The anatomy of a DQG certificate for FSC⁻, (14e, 10o)

The model geometry is Cs, with these bond lengths in Å: C–S 1.54; S–F 2.01. Angle: F–S–C 125°. H is the Coulomb Hamiltonian of 14 electrons in the 10 natural orbitals of a ¹A′ CASSCF/cc-pVDZ solution, with 9 inner orbitals (8 a′, 1 a″) kept full. This finite model is defined by its integrals in double precision, and its lower bounds say nothing about the continuum.

Orbitals (Cs labels; main atomic weights):
1 (a″): F 2pπ
2 (a′): σ(S–F); F 2p 64%, S 3s 25%
3 (a′): mixed; S 3s 52%, F 2p 19%
4 (a′): on C; C 2s 67%, C 2p 20%
5 (a′): σ(C–S); S 3p 52%, C 2p 43%
6 (a″): π(C–S); S 3p 68%, C 2p 29%
7 (a′): in-plane π(C–S); C 2p 46%, S 3p 38%
8 (a′): in-plane π*(C–S); C 2p 51%, S 3p 39%
9 (a″): π*(C–S); C 2p 68%, S 3p 29%
10 (a′): σ*(C–S); S 3p 36%, C 2p 30%

The determinant Φ with occupations |2222222000⟩ lies at −534.7292 hartree. E is H's lowest singlet eigenvalue, in millihartree (mEh) from there, and −E will be called the correlation energy. Which spin and symmetry blocks of the D, Q and G conditions carry the lower bound, and which squares hold its slack?

Energy bounds are rounded outwards (lower ones down, upper ones up). The gaps and percentages that follow come from the printed numbers, except the channels' shares in Φ and Ψ, which are rounded to add up to 100%.

⟨H⟩ is linear in the one- and two-electron density matrices (the moments), so its minimum under conditions that every state obeys is a lower bound, here certified in interval arithmetic. The minimizing moments are called the optimum. With annihilators a, occupations n = a†a and their total N, ⟨B†B⟩ ≥ 0 for any linear combination B of monomials aa (D), a†a† (Q) or a†a (G). The moments are spin-invariant, and obey the sum rules ⟨X(N − 14)⟩ = ⟨XS_z⟩ = 0 for X = 1 or a†a. So the 14 electrons form 28 singlet and 63 triplet pairs, and the 6 holes 6 and 9. The singlet operators are P(p,q) = (a_p↑a_q↓ + a_q↑a_p↓)/√2, P(p,p) = a_p↑a_p↓ and C(p,q) = (a†_p↑a_q↑ + a†_p↓a_q↓)/√2, and the triplets are represented by R(p,q) = a_p↑a_q↑ and M(p,q) = a†_p↑a_q↓. Each condition thus splits into a singlet and a triplet channel, which are matrices with a row for each operator.

Full CI (2,528 ¹A′ functions) gives a state Ψ with the leading weights |2222222000⟩ 0.915, |2222211110⟩ 0.018, |2222220200⟩ 0.018, |2222202020⟩ 0.011, |2222112011⟩ 0.0076, |2222121101⟩ 0.0076 and occupations 1.999, 1.997, 1.996, 1.984, 1.973, 1.944, 1.929, 0.079, 0.069, 0.029. Ψ proves E ≤ −110.39 and is numerically exact, so a lower bound's gap to that is its own slack. DQG gives E ≥ −120.77 in 4.0 s, a gap of 10.38 mEh, or 9.4% of the correlation energy.

The multipliers found write H − L = Σ w B†B, with L the bound and w ≥ 0 in mEh, up to the sum rules and the spin average. So in Φ the squares add up to −L = 120.77 mEh. These are the largest, with the leading terms of each normalized B (all such details are uncertified).
block | terms of B that annihilate Φ | its other terms | w | ⟨B†B⟩ in Φ | product
G singlet A′ | 0.65 C(5,10) + 0.40 C(7,8) − 0.38 C(6,9) + … | 0.23 C(4,4) + 0.17 C(8,7) − 0.16 C(9,6) + 0.12 C(10,5) − 0.11 C(1,1) + … | 1138 | 0.067 | 76.2
Q singlet A′ | 0.74 P†(4,4) + 0.37 P†(2,3) + 0.34 P†(3,3) + … | 0.10 P†(9,9) + 0.08 P†(8,8) + 0.05 P†(10,10) | 743 | 0.019 | 14.1
D singlet A′ | 0.86 P(10,10) + 0.36 P(9,9) + 0.32 P(8,8) + … | 0.08 P(5,5) + 0.07 P(7,7) + 0.06 P(6,6) + 0.06 P(4,4) + 0.03 P(3,3) + … | 189 | 0.021 | 3.97
G triplet A′ | 0.52 M(3,10) + 0.44 M(5,10) + 0.29 M(4,4) + … | −0.05 M(8,7) + 0.05 M(9,6) − 0.04 M(10,5) − 0.03 M(10,3) − 0.01 M(8,3) + … | 441 | 0.0083 | 3.66
That is 81% of the sum.

In Ψ they add up to the gap, and the bound would be exact if every B annihilated Ψ. These are the largest there.
block | terms of B that annihilate Φ | its other terms | w | ⟨B†B⟩ in Ψ | product
G singlet A′ | 0.65 C(5,10) + 0.40 C(7,8) − 0.38 C(6,9) + … | 0.23 C(4,4) + 0.17 C(8,7) − 0.16 C(9,6) + 0.12 C(10,5) − 0.11 C(1,1) + … | 1138 | 0.0011 | 1.25
G singlet A′ | 0.37 C(5,10) − 0.35 C(7,8) + 0.32 C(3,10) + … | −0.21 C(4,4) + 0.19 C(5,5) − 0.08 C(7,7) + 0.08 C(3,3) − 0.06 C(8,7) + … | 317 | 0.0017 | 0.539
Q singlet A′ | 0.74 P†(4,4) + 0.37 P†(2,3) + 0.34 P†(3,3) + … | 0.10 P†(9,9) + 0.08 P†(8,8) + 0.05 P†(10,10) | 743 | 0.00069 | 0.513
G singlet A′ | 0.75 C(8,10) + 0.38 C(7,5) + 0.23 C(4,8) + … | 0.16 C(3,3) − 0.08 C(1,1) + 0.07 C(7,7) − 0.06 C(4,4) − 0.05 C(5,5) + … | 265 | 0.0019 | 0.504
That is 27% of the sum.

Each channel's share of those two sums, over all its squares before rounding, and the bound without it:
channel | rows | in Φ | in Ψ | E ≥ without it | factor on the gap
D singlet | 55 | 3% | 3% | −122.97 | ×1.21
D triplet | 45 | < 1% | < 1% | −120.77 | ×1.00
Q singlet | 55 | 19% | 21% | −156.9 | ×4.48
Q triplet | 45 | 1% | 12% | −128.87 | ×1.78
G singlet | 100 | 70% | 51% | −610 | ×48.1
G triplet | 100 | 7% | 13% | −128.01 | ×1.70

Without the G singlet, the optimum violates G, for example on orbitals 5 [σ(C–S)], 7 [in-plane π(C–S)], 8 [in-plane π*(C–S)] and 10 [σ*(C–S)]. Take B₁ = a†₈↑a₇↑, B₂ = a†₇↓a₈↓ and B₃ = a†₅↑a₁₀↑.
rounded mean of | Ψ | optimum
B₁†B₁ = n₇↑(1−n₈↑) = n₇↑ − n₇↑n₈↑ | 0.958 | 0.836
B₂†B₂ = (1−n₇↓)n₈↓ = n₈↓ − n₇↓n₈↓ | 0.033 | 0.158
B₃†B₃ = (1−n₅↑)n₁₀↑ = n₁₀↑ − n₅↑n₁₀↑ | 0.012 | 0.154
B₁†B₂ = a†₇↑a₈↑a†₇↓a₈↓ = a†₇↑a†₇↓a₈↓a₈↑ | −0.136 | −0.360
B₁†B₃ = a†₇↑a₈↑a†₅↑a₁₀↑ = −a†₅↑a†₇↑a₁₀↑a₈↑ | −0.039 | −0.354
B₂†B₃ = a†₈↓a₇↓a†₅↑a₁₀↑ = −a†₅↑a†₈↓a₁₀↑a₇↓ | 0.013 | 0.000
For B = B₁ + B₂ + B₃, the last column gives ⟨B†B⟩ = 0.836 + 0.158 + 0.154 − 2×0.360 − 2×0.354 + 2×0.000 = −0.280, against 0.679 in Ψ.

Without the Q singlet, the optimum violates Q, for example on orbitals 4 [on C], 7 [in-plane π(C–S)] and 8 [in-plane π*(C–S)]. Take B₁ = a†₈↑a†₈↓, B₂ = a†₇↑a†₇↓ and B₃ = a†₄↑a†₄↓.
rounded mean of | Ψ | optimum
B₁†B₁ = (1−n₈↑)(1−n₈↓) = 1 − n₈↑ − n₈↓ + n₈↑n₈↓ | 0.946 | 0.910
B₂†B₂ = (1−n₇↑)(1−n₇↓) = 1 − n₇↑ − n₇↓ + n₇↑n₇↓ | 0.021 | 0.025
B₃†B₃ = (1−n₄↑)(1−n₄↓) = 1 − n₄↑ − n₄↓ + n₄↑n₄↓ | 0.008 | 0.009
B₁†B₂ = a₈↓a₈↑a†₇↑a†₇↓ = a†₇↑a†₇↓a₈↓a₈↑ | −0.136 | −0.182
B₁†B₃ = a₈↓a₈↑a†₄↑a†₄↓ = a†₄↑a†₄↓a₈↓a₈↑ | −0.048 | −0.134
B₂†B₃ = a₇↓a₇↑a†₄↑a†₄↓ = a†₄↑a†₄↓a₇↓a₇↑ | 0.008 | −0.016
For B = B₁ + 2B₂ + 2B₃, the last column gives ⟨B†B⟩ = 0.910 + 4×0.025 + 4×0.009 − 4×0.182 − 4×0.134 − 8×0.016 = −0.346, against 0.390 in Ψ.

Without the Q triplet, the optimum violates Q, for example on orbitals 6 [π(C–S)] and 9 [π*(C–S)]. For B = a†₆↑a†₉↑, B†B = (1−n₆↑)(1−n₉↑) = 1 − n₆↑ − n₉↑ + n₆↑n₉↑ has the mean 0.002 in Ψ, but −0.004 in that optimum.

Without the G triplet, the optimum violates G, for example on orbital 4 [on C]. For B = a†₄↑a₄↓, B†B = (1−n₄↑)n₄↓ = n₄↓ − n₄↑n₄↓ has the mean 0.001 in Ψ, but −0.008 in that optimum.

Without the D singlet, the optimum violates D, for example on orbitals 7 [in-plane π(C–S)], 8 [in-plane π*(C–S)] and 9 [π*(C–S)]. Take B₁ = a₇↓a₇↑, B₂ = a₈↓a₈↑ and B₃ = a₉↓a₉↑.
rounded mean of | Ψ | optimum
B₁†B₁ = n₇↑n₇↓ | 0.950 | 0.947
B₂†B₂ = n₈↑n₈↓ | 0.025 | 0.028
B₃†B₃ = n₉↑n₉↓ | 0.020 | 0.021
B₁†B₂ = a†₇↑a†₇↓a₈↓a₈↑ | −0.136 | −0.154
B₁†B₃ = a†₇↑a†₇↓a₉↓a₉↑ | −0.020 | −0.028
B₂†B₃ = a†₈↑a†₈↓a₉↓a₉↑ | 0.008 | −0.010
For B = B₁ + 5B₂ + 3B₃, the last column gives ⟨B†B⟩ = 0.947 + 25×0.028 + 9×0.021 − 10×0.154 − 6×0.028 − 30×0.010 = −0.172, against 0.515 in Ψ.

Dropping a single symmetry block of G gives these lower bounds, and factors on the gap.
symmetry | rows | singlet | triplet
A′ | 58 | −610 (×48.1) | −127.92 (×1.69)
A″ | 42 | −124.89 (×1.40) | −120.82 (×1.00)